Lowest energy at 3/2 flux quanta per cell in a rectangular lattice with plane group p2gg

A spinless charge in the infinite plane has H = (−i∇ − A)² + V, with

V = −0.5 C₁ − 0.2 C₂ + 0.4 C₃
C₁ = cos x cos y
C₂ = cos 2x
C₃ = sin 2x sin y

The coordinates are the phases bᵢ·r of the cell's reciprocal basis, so ∇² = ∂x² + 2∂y², with energies in units of ħ²b₁²/2m. Reciprocal vectors G = (h, j) have integer entries, and |G|² = h² + 2j². Lengths are in units of 1/b₁. The field B = curl A is uniform, and B times the cell's area is 2π × 3/2. Bound the bottom E₀ of the spectrum.

Bounds are rounded outwards (lower ones down, upper ones up) unless marked ≈, and the factors exp(−X/2) and √(1 − exp(−X)) below are rounded up. Percentages come from the printed numbers.

The cell's area is 4π²/√2, so B ≈ 0.337619, and without V the Landau levels are (2n + 1)B. Term by term V ≥ −(0.5×1 + 0.2×1 + 0.4×1) = −1.1, and subdividing the cell proves V ≥ v = −0.701. Hence E₀ ≥ B + v ≥ −0.3634. By the diamagnetic inequality, E₀ is also at least its value with no field, which plane waves put above −0.0341. To mix the two, let K = (−i∇ − A)² ≥ B and write H = 0.7K + (0.3K + V). The bracket is at least the bottom of −0.3∇² + V, which plane waves put above −0.1200. So E₀ ≥ 0.7B − 0.1200 ≥ 0.1163, better than either.

Let P project on the lowest Landau level. It turns a wave exp(iG·r) into exp(−X/2) times a unitary, with X = |G|²/2B. These are the waves of V and V²:

wave | G² | sum of coefficients' sizes ≤ | X | exp(−X/2) ≤
C₁ | 3 | 1 | 4.443 | 0.109
C₂ | 4 | 1 | 5.924 | 0.052
C₃ | 6 | 1 | 8.886 | 0.012
C₄ = cos 2y | 8 | 1 | 11.8 | 0.003
C₅ = sin x sin 2y | 9 | 1 | 13.3 | 0.002
C₆ = cos 3x cos y | 11 | 1 | 16.3 | 0.001
C₇ = cos 2x cos 2y | 12 | 1 | 17.8 | 0.001
C₈ = cos 4x | 16 | 1 | 23.7 | 0.001
C₉ = sin 3x sin 2y | 17 | 1 | 25.2 | 0.001
C₁₀ = sin 4x sin y | 18 | 1 | 26.7 | 0.001
C₁₁ = cos 4x cos 2y | 24 | 1 | 35.5 | 0.001

So ‖PVP‖ ≤ 0.5×0.109 + 0.2×0.052 + 0.4×0.012 = 0.0697. Each wave leaks out of the level with amplitude √(1 − exp(−X)), so the squared coupling to higher levels is at most (0.5×0.995 + 0.2×0.999 + 0.4×1)² ≤ 1.205. It's also at most ‖PV²P‖, and
V² = 0.1225 + 0.1 C₁ + 0.0625 C₂ + 0.0225 C₄ − 0.1 C₅ + 0.1 C₆ + 0.0625 C₇ − 0.02 C₈ − 0.1 C₉ − 0.08 C₁₀ + 0.04 C₁₁
makes that at most 0.1225 + 0.1×0.109 + 0.0625×0.052 + 0.0225×0.003 + 0.1×0.002 + 0.1×0.001 + 0.0625×0.001 + 0.02×0.001 + 0.1×0.001 + 0.08×0.001 + 0.04×0.001 ≤ 0.138. The two blocks of H are at least B − 0.0697 ≥ 0.26791 and 3B + v ≥ 0.31185. The 2×2 matrix with that diagonal and squared coupling 0.138 gives E₀ ≥ −0.0823, which is no improvement. From above, the level's Gaussian state damps each wave by exp(−X). Centred at (0, 0)π, where C₁ ≈ 1.000, C₂ ≈ 1.000 and C₃ ≈ 0, it gives E₀ ≤ 0.3313.

The unitaries for (1, 0) and (0, 1) commute up to exp(±2πi × 2/3), so they reduce to 3×3 clock and shift matrices, times phases exp(iθ₁) and exp(iθ₂). Now let P keep N levels. At each θ, Ritz's method gives an upper bound. Any E < (2N + 1)B + v is a lower one if no eigenvalue falls below it on subtracting [PV²P − (PVP)²]/[(2N + 1)B + v − E] (Schur). The best state's energy is stationary in θ, so a grid of half-spacing δ misses it by at most ½Σ|V(G)|(|h| + |j|)²δ² ≈ 3.20δ², an allowance that the lower bounds include.

N | (2N + 1)B + v | E₀ ≥ | E₀ ≤ | width/(B − E₀) | allowance for θ | time
1 | 0.31 | −0.0531 | 0.3013 | 461% | 0.0012 | 1.5 s
2 | 0.99 | 0.1467 | 0.3002 | 200% | 0.0012 | 1.6 s
4 | 2.34 | 0.2353 | 0.2917 | 73% | 0.0012 | 2.3 s
8 | 5.04 | 0.2572 | 0.2661 | 12% | 0.0012 | 4.3 s
20 | 13.14 | 0.2594 | 0.2607 | 1.7% | 0.0012 | 12 s

So 0.2594 ≤ E₀ ≤ 0.2607, and the lattice lowers the energy by between 0.0769 and 0.0783. The table's percentages take B − E₀ as 0.0769. The lowest level's upper bound alone finds 47% of the proved 0.0769. At other fields:

flux quanta | B | E₀ | B − E₀
0 | 0 | [−0.0341, −0.0340] | [0.0340, 0.0341]
1 | 0.2251 | [0.155, 0.167] | [0.058, 0.071]
3/2 | 0.337619 | [0.2594, 0.2607] | [0.0769, 0.0783]
4 | 0.90032 | [0.6898, 0.6900] | [0.2103, 0.2106]